Ground-state phase diagram of the Ising model on the stacked kagome lattice

The infinite stacked kagome lattice consists of the integer points (x, y, z) with x and y not both even, with metric R² = x² + xy + y² + z². Each site has a spin σ = ±1, and H = Σ J σᵢσⱼ, counting each pair once, with couplings labelled by symmetry class.

class | R² | example | pairs per site
1 | 1 | (1,0,0) to (0,1,0), Δz = 0 | 2
1′ | 1 | (1,0,0) to (1,0,1), Δz = ±1 | 1
2 | 2 | (0,1,0) to (1,0,1) | 4
4 | 4 | (−1,0,0) to (0,1,1), Δz = ±1 | 4

Bound the ground-state energy per site, E₀, for all real J₁, J₁′, J₂ and J₄.

With spatial averages C = ⟨σᵢσⱼ⟩, the energy per site is E = 2J₁C₁ + J₁′C₁′ + 4J₂C₂ + 4J₄C₄. An inequality that holds in every state of a small cluster can be averaged over all the cluster's symmetry images. That makes it a linear constraint on these moments in any configuration, periodic or not. Below, a, b, c, … are the values on a cluster's sites, in order, and brackets give the classes of their pairs.

On the right triangle a (1,0,0), b (0,1,0), c (1,0,1) [ab in class 1; ac in 1′; bc in 2], ⟨(b+c−a)²⟩ = 3 − 2C₁ − 2C₁′ + 2C₂ ≥ 1, as the sum is odd, so L₁ = 1 − C₁ − C₁′ + C₂ ≥ 0.
On the triangle a (−1,1,0), b (0,1,0), c (1,0,1) [ab in 1; bc in 2; ac in 4], (a−b+c)² ≥ 1 gives L₂ = 1 − C₁ − C₂ + C₄ ≥ 0.
On the sites of L₂, (b+c−a)² ≥ 1 gives L₃ = 1 − C₁ + C₂ − C₄ ≥ 0.
On the sites of L₁, (a−b+c)² ≥ 1 gives L₄ = 1 − C₁ + C₁′ − C₂ ≥ 0.
On (1,0,0), (0,1,0), (1,1,1) [ab in 1; ac, bc in 2], (a+b−c)² ≥ 1 gives L₅ = 1 + C₁ − 2C₂ ≥ 0.
On the sites of L₂, (a+b−c)² ≥ 1 gives L₆ = 1 + C₁ − C₂ − C₄ ≥ 0.
On the sites of L₂, (a+b+c)² ≥ 1 gives L₇ = 1 + C₁ + C₂ + C₄ ≥ 0.
On the sites of L₅, (a+b+c)² ≥ 1 gives L₈ = 1 + C₁ + 2C₂ ≥ 0.
On (1,0,0), (0,1,0), (1,1,0) [all pairs in class 1], (a+b+c)² ≥ 1 gives L₉ = 1 + 3C₁ ≥ 0.
On the tetrahedron a (1,0,1), b (1,0,0), c (0,−1,1), d (−1,1,0) [ab in 1′; bc, cd, da in 4], one of a = b, b ≠ c, c ≠ d, d ≠ a must fail. Their failure rates obey (1 − C₁′)/2 + 3(1 + C₄)/2 ≥ 1, or L₁₀ = 2 − C₁′ + 3C₄ ≥ 0.
On the sites of L₁₀, one of a ≠ b, b = c, c = d, d = a must fail. Their failure rates obey (1 + C₁′)/2 + 3(1 − C₄)/2 ≥ 1, or L₁₁ = 2 + C₁′ − 3C₄ ≥ 0.
On a (1,0,0), b (0,1,0), c (1,1,0), d (1,0,1), e (0,1,1) [ab, ac, bc, de in 1; ad, be in 1′; ae, bd, cd, ce in 2], ⟨(a+b+c−d−e)²⟩ = 5 + 8C₁ − 4C₁′ − 8C₂ ≥ 1, so L₁₂ = 1 + 2C₁ − C₁′ − 2C₂ ≥ 0.
On the sites of L₁₂, ⟨(a+b+c+d+e)²⟩ = 5 + 8C₁ + 4C₁′ + 8C₂ ≥ 1, so L₁₃ = 1 + 2C₁ + C₁′ + 2C₂ ≥ 0.
On a (1,−2,0), b (−1,−1,0), c (0,−1,0), d (1,−1,0), e (2,−1,0), f (−1,0,0), g (1,0,0), k (−2,1,0), l (−1,1,0), m (0,1,0), o (1,1,0), p (−1,2,0), r (0,−1,1), s (1,−1,1), t (−1,0,1), u (1,0,1), v (−1,1,1), w (0,1,1), add these lines, whose means follow the arrows:
  ac + ad + bc + bf + de + eg + fk + go + kl + lp + mo + mp − (cd + cf + dg + fl + gm + lm + rs + rt + su + tv + uw + vw) → 0, in class 1
  −2(cr + ds + ft + gu + lv + mw) → −12C₁′
  −(ar + as + br + bt + es + eu + kt + kv + ou + ow + pv + pw) − 2(cs + ct + dr + du + fr + fv + gs + gw + lt + lw + mu + mv) → −36C₂
  3(cu + cv + dt + dw + fs + fw + gr + gv + lr + lu + ms + mt) → 36C₄
Over 2¹⁸ states the least sum is −36, so L₁₄ = 3 − C₁′ − 3C₂ + 3C₄ ≥ 0.
On the sites of L₁₄, add:
  ac + ad + bc + bf + de + eg + fk + go + kl + lp + mo + mp − (cd + cf + dg + fl + gm + lm + rs + rt + su + tv + uw + vw) → 0, in class 1
  2(cr + ds + ft + gu + lv + mw) → 12C₁′
  2(cs + ct + dr + du + fr + fv + gs + gw + lt + lw + mu + mv) + ar + as + br + bt + es + eu + kt + kv + ou + ow + pv + pw → 36C₂
  −3(cu + cv + dt + dw + fs + fw + gr + gv + lr + lu + ms + mt) → −36C₄
Over 2¹⁸ states the least sum is −36, so L₁₅ = 3 + C₁′ + 3C₂ − 3C₄ ≥ 0.

These enclose a polytope with 14 vertices. As E is linear, its least value at a vertex bounds E₀ from below.

vertex | k with Lₖ = 0 | C₁ | C₁′ | C₂ | C₄ | E
I | 1, 2, 3, 4, 5, 6, 11, 12 | 1 | 1 | 1 | 1 | 2J₁ + J₁′ + 4J₂ + 4J₄
II | 1, 7, 8, 9, 10, 12 | −1/3 | 1 | −1/3 | −1/3 | (3J₁′ − 2J₁ − 4J₂ − 4J₄)/3
III | 1, 2, 3, 4, 7, 8, 10, 13 | 1 | −1 | −1 | −1 | 2J₁ − J₁′ − 4J₂ − 4J₄
IV | 1, 2, 10, 12, 14 | 1/3 | 1 | 1/3 | −1/3 | (2J₁ + 3J₁′ + 4J₂ − 4J₄)/3
V | 3, 4, 11, 13, 15 | 1/3 | −1 | −1/3 | 1/3 | (2J₁ − 3J₁′ − 4J₂ + 4J₄)/3
VI | 7, 8, 9, 13 | −1/3 | 1/3 | −1/3 | −1/3 | (J₁′ − 2J₁ − 4J₂ − 4J₄)/3
VII | 5, 6, 9, 12 | −1/3 | −1/3 | 1/3 | 1/3 | (4J₂ + 4J₄ − 2J₁ − J₁′)/3
VIII | 4, 5, 6, 9, 11, 13 | −1/3 | −1 | 1/3 | 1/3 | (4J₂ + 4J₄ − 2J₁ − 3J₁′)/3
IX | 1, 3, 6, 8, 9, 11, 12, 15 | −1/3 | 1 | −1/3 | 1 | (3J₁′ + 12J₄ − 2J₁ − 4J₂)/3
X | 8, 9, 11, 13, 15 | −1/3 | 1/3 | −1/3 | 7/9 | (3J₁′ + 28J₄ − 6J₁ − 12J₂)/9
XI | 5, 9, 10, 12, 14 | −1/3 | −1/3 | 1/3 | −7/9 | (12J₂ − 6J₁ − 3J₁′ − 28J₄)/9
XII | 2, 4, 5, 7, 9, 10, 13, 14 | −1/3 | −1 | 1/3 | −1 | (4J₂ − 2J₁ − 3J₁′ − 12J₄)/3
XIII | 2, 5, 12, 14 | 0 | 0 | 1/2 | −1/2 | 2J₂ − 2J₄
XIV | 3, 8, 13, 15 | 0 | 0 | −1/2 | 1/2 | 2J₄ − 2J₂

Periodic structures realize these:
I: σ = +1 everywhere.
II: σ = +1 only where x ≡ 0 mod 2 (3-site cell).
III: σ = −1 only where z ≡ 0 mod 2 (6-site cell).
IV: σ = −1 only where y ≡ 0, 1 mod 4 (6-site cell).
V: σ = −1 only where y + 2z ≡ 0, 3 mod 4 (6-site cell).
VI: σ = −1 only at (1,0,0), (0,1,0), (0,1,1), with periods (2,0,0), (0,2,0), (0,0,2) (6-site cell).
VII: σ = +1 only at (0,1,0), (1,1,1), with periods (2,0,0), (0,2,0), (0,0,2) (6-site cell).
VIII: σ = −1 only where x + z ≡ 0 mod 2 (6-site cell).
IX: σ = +1 only where x − y ≡ 0 mod 3 (9-site cell).
X: σ = −1 only where x − y + 3z ≡ 0, 1, 4 mod 6 (18-site cell).
XI: σ = −1 only at (1,0,0), (0,1,0), (3,1,0), (1,2,0), (1,0,1), (3,0,1), (1,1,1), (0,3,1), with periods (0,0,2), (2,2,0), (−2,4,0) (18-site cell).
XII: σ = −1 only where 2x − 2y + 3z ≡ 0, 1, 2 mod 6 (18-site cell).
XIII: σ = −1 only at (1,0,0), (0,1,0), (2,1,0), (3,1,0), (3,2,0), (3,3,0), (3,0,1), (0,1,1), (1,1,1), (3,1,1), (3,2,1), (2,3,1), with periods (0,0,2), (4,0,0), (0,4,0) (24-site cell).
XIV: σ = −1 only at (1,0,0), (0,1,0), (1,1,0), (2,1,0), (3,2,0), (1,3,0), (3,0,1), (2,1,1), (3,2,1), (0,3,1), (1,3,1), (3,3,1), with periods (0,0,2), (4,0,0), (0,4,0) (24-site cell).

As all 14 are realized, the bound is always exact. A realized vertex is a ground state wherever no adjacent vertex (in brackets) is lower, for example:
XII: 4J₁ + 3J₁′ + 4J₂ + 12J₄ ≥ 0 (I), 3J₁′ + 4J₄ ≥ 4J₂ (II), J₁ ≥ 2J₂ (III), 2J₁ + 3J₁′ + 4J₄ ≥ 0 (IV), J₁′ + 2J₄ ≥ 2J₂ (VI), J₄ ≥ 0 (VIII), 3J₁′ + 4J₄ ≥ 0 (XI), 2J₁ + 3J₁′ + 2J₂ + 6J₄ ≥ 0 (XIII).
XIII: 2J₁ + J₁′ + 2J₂ + 6J₄ ≥ 0 (I), 2J₁ + 3J₁′ + 2J₄ ≥ 2J₂ (IV), 6J₁ + 3J₁′ + 6J₂ + 10J₄ ≤ 0 (XI), 2J₁ + 3J₁′ + 2J₂ + 6J₄ ≤ 0 (XII).
XIV: 2J₁ ≥ J₁′ + 2J₂ + 6J₄ (III), 2J₁ + 2J₂ ≥ 3J₁′ + 2J₄ (V), 3J₁′ + 2J₂ + 6J₄ ≥ 2J₁ (IX), 3J₁′ + 6J₂ + 10J₄ ≥ 6J₁ (X).

The last table starts from the box in which each moment has its own range, and admits the Lₖ by cluster size. It counts the region's vertices and those that a structure realizes. The searches whose results were kept took 3 s.

inequalities | vertices | realized | relative volume
none | 16 | 2 | 11.4
up to 3 sites | 12 | 6 | 1.51
up to 4 sites | 14 | 8 | 1.29
up to 5 sites | 14 | 12 | 1.0004
up to 18 sites | 14 | 14 | 1.0000